Local energies for two bosons and an impurity on a square

The bonds ⟨ij⟩ are 1–2, 1–4, 2–3, 3–4. Two bosons hop with amplitude −t and an impurity with −t′. Two bosons on one site have energy U, and each boson on the impurity's site adds V. Enclose the lowest eigenvalue E₀ for
  (a) t = 1; t′ = 4; U = −4; V = 2
  (b) t = 3; t′ = 4; U = 4; V = 2
  (c) t = 3; t′ = 1; U = 12; V = 2

Bounds are rounded outwards (lower ones down, upper ones up). Percentages come from the rounded numbers as printed.

(a) Let ψ depend on the particles' sites, in the order named. No off-diagonal element is positive, so by Perron–Frobenius some ground state is nonnegative and has every symmetry. Up to the site permutations (1 2 3 4) and (1 3), and exchanging the bosons, the amplitudes (with their weights) are ψ₁ on [1,1,1] (4), ψ₂ on [1,1,2] (8), ψ₃ on [1,1,3] (4), ψ₄ on [1,2,1] (16), ψ₅ on [1,2,3] (16), ψ₆ on [1,3,1] (8), ψ₇ on [1,3,2] (8). The weight w counts the configurations that share an amplitude. H is symmetric for the squared norm Σ wψ², and ⟨H⟩ = Σ wψ(Hψ)/Σ wψ². On the amplitudes, H acts as
  (Hψ)₁ = −8ψ₂ − 4ψ₄
  (Hψ)₂ = −4ψ₁ − 4ψ₂ − 4ψ₃ − 2ψ₄ − 2ψ₅
  (Hψ)₃ = −8ψ₂ − 4ψ₃ − 4ψ₅
  (Hψ)₄ = −ψ₁ − ψ₂ − 2ψ₄ − 4ψ₅ − ψ₆ − ψ₇
  (Hψ)₅ = −ψ₂ − ψ₃ − 4ψ₄ − 4ψ₅ − ψ₆ − ψ₇
  (Hψ)₆ = −2ψ₄ − 2ψ₅ + 2ψ₆ − 8ψ₇
  (Hψ)₇ = −2ψ₄ − 2ψ₅ − 8ψ₆
The row sums are −12, −16, −16, −10, −12, −10, −12, so E₀ ≥ −16 (Gershgorin).

For any positive ψ, the lowest level is a weighted average of the entry-by-entry ratios Hψ/ψ, as the overlap of ψ with that nonnegative ground state shows. So the least ratio is a lower bound (Barta), while ⟨H⟩ is an upper bound. ψ = (2, 2, 2, 1, 1, 1, 1) gives Hψ = (−20, −28, −28, −12, −14, −10, −12), with ratios −10, −14, −14, −12, −14, −10, −12. The least gives E₀ ≥ −14, and ⟨H⟩ = (−160 − 448 − 224 − 192 − 224 − 80 − 96)/(16 + 32 + 16 + 16 + 16 + 8 + 8) = −89/7 ≤ −12.7142.

ψ = (9, 12, 13, 5, 6, 5, 5) gives Hψ = (−116, −158, −172, −65, −79, −52, −62), with ratios of about −12.89, −13.17, −13.23, −13, −13.17, −10.4, −12.4. The least gives E₀ ≥ −172/13 ≥ −13.2308, and ⟨H⟩ = (−4176 − 15168 − 8944 − 5200 − 7584 − 2080 − 2480)/(324 + 1152 + 676 + 400 + 576 + 200 + 200) = −5704/441 ≤ −12.9342.

ψ = (58, 79, 87, 30, 37, 22, 24) gives Hψ = (−752, −1030, −1128, −391, −480, −282, −310), with ratios of about −12.97, −13.04, −12.97, −13.03, −12.97, −12.82, −12.92. The least gives E₀ ≥ −1030/79 ≥ −13.0380, and ⟨H⟩ = (−174464 − 650960 − 392544 − 187680 − 284160 − 49632 − 59520)/(13456 + 49928 + 30276 + 14400 + 21904 + 3872 + 4608) ≤ −12.9941.

Hence −13.0380 ≤ E₀ ≤ −12.9941, a gap of 0.49% of the trial energy's depth below the best unsymmetrized configuration (at −4). Numerically (uncertified) E₀ ≈ −12.9944, so the lower bound has over 99% of the slack.

(b) Now
  (Hψ)₁ = 8ψ₁ − 8ψ₂ − 12ψ₄
  (Hψ)₂ = −4ψ₁ + 4ψ₂ − 4ψ₃ − 6ψ₄ − 6ψ₅
  (Hψ)₃ = −8ψ₂ + 4ψ₃ − 12ψ₅
  (Hψ)₄ = −3ψ₁ − 3ψ₂ − 2ψ₄ − 4ψ₅ − 3ψ₆ − 3ψ₇
  (Hψ)₅ = −3ψ₂ − 3ψ₃ − 4ψ₄ − 4ψ₅ − 3ψ₆ − 3ψ₇
  (Hψ)₆ = −6ψ₄ − 6ψ₅ + 2ψ₆ − 8ψ₇
  (Hψ)₇ = −6ψ₄ − 6ψ₅ − 8ψ₆
The row sums are −12, −16, −16, −18, −20, −18, −20, so E₀ ≥ −20.

ψ = (11, 13, 14, 15, 17, 17, 18) gives Hψ = (−196, −240, −252, −275, −314, −302, −328), with ratios of about −17.82, −18.46, −18, −18.33, −18.47, −17.76, −18.22. The least gives E₀ ≥ −314/17 ≥ −18.4706, and ⟨H⟩ = (−8624 − 24960 − 14112 − 66000 − 85408 − 41072 − 47232)/(484 + 1352 + 784 + 3600 + 4624 + 2312 + 2592) ≤ −18.2504.

ψ = (53, 63, 67, 72, 82, 79, 85) gives Hψ = (−944, −1152, −1220, −1312, −1498, −1446, −1556), with ratios of about −17.81, −18.29, −18.21, −18.22, −18.27, −18.30, −18.31. The least gives E₀ ≥ −1556/85 ≥ −18.3059, and ⟨H⟩ = (−200128 − 580608 − 326960 − 1511424 − 1965376 − 913872 − 1058080)/(11236 + 31752 + 17956 + 82944 + 107584 + 49928 + 57800) ≤ −18.2529.

Hence −18.3059 ≤ E₀ ≤ −18.2529, a gap of 0.29% of the trial energy's depth below the best unsymmetrized configuration (at 0). Numerically E₀ ≈ −18.2533, so the lower bound has over 99% of the slack.

(c) Now
  (Hψ)₁ = 16ψ₁ − 2ψ₂ − 12ψ₄
  (Hψ)₂ = −ψ₁ + 12ψ₂ − ψ₃ − 6ψ₄ − 6ψ₅
  (Hψ)₃ = −2ψ₂ + 12ψ₃ − 12ψ₅
  (Hψ)₄ = −3ψ₁ − 3ψ₂ + ψ₄ − ψ₅ − 3ψ₆ − 3ψ₇
  (Hψ)₅ = −3ψ₂ − 3ψ₃ − ψ₄ − ψ₅ − 3ψ₆ − 3ψ₇
  (Hψ)₆ = −6ψ₄ − 6ψ₅ + 2ψ₆ − 2ψ₇
  (Hψ)₇ = −6ψ₄ − 6ψ₅ − 2ψ₆
The row sums are 2, −2, −2, −12, −14, −12, −14, so E₀ ≥ −14.

ψ = (2, 3, 3, 4, 5, 5, 6) gives Hψ = (−22, −23, −30, −49, −60, −56, −64), with ratios of about −11, −7.67, −10, −12.25, −12, −11.2, −10.67. The least gives E₀ ≥ −49/4 = −12.25, and ⟨H⟩ = (−176 − 552 − 360 − 3136 − 4800 − 2240 − 3072)/(16 + 72 + 36 + 256 + 400 + 200 + 288) = −3584/317 ≤ −11.3059.

ψ = (7, 9, 10, 14, 17, 17, 19) gives Hψ = (−74, −95, −102, −159, −196, −190, −220), with ratios of about −10.57, −10.56, −10.2, −11.36, −11.53, −11.18, −11.58. The least gives E₀ ≥ −220/19 ≥ −11.5790, and ⟨H⟩ = (−2072 − 6840 − 4080 − 35616 − 53312 − 25840 − 33440)/(196 + 648 + 400 + 3136 + 4624 + 2312 + 2888) ≤ −11.3489.

ψ = (28, 36, 39, 57, 70, 69, 79) gives Hψ = (−308, −397, −444, −649, −796, −782, −900), with ratios of about −11, −11.03, −11.38, −11.39, −11.37, −11.33, −11.39. The least gives E₀ ≥ −900/79 ≥ −11.3925, and ⟨H⟩ = (−34496 − 114336 − 69264 − 591888 − 891520 − 431664 − 568800)/(3136 + 10368 + 6084 + 51984 + 78400 + 38088 + 49928) ≤ −11.3533.

Hence −11.3925 ≤ E₀ ≤ −11.3533, a gap of 0.35% of the trial energy's depth below the best unsymmetrized configuration (at 0). Numerically E₀ ≈ −11.3537, so the lower bound has 99% of the slack.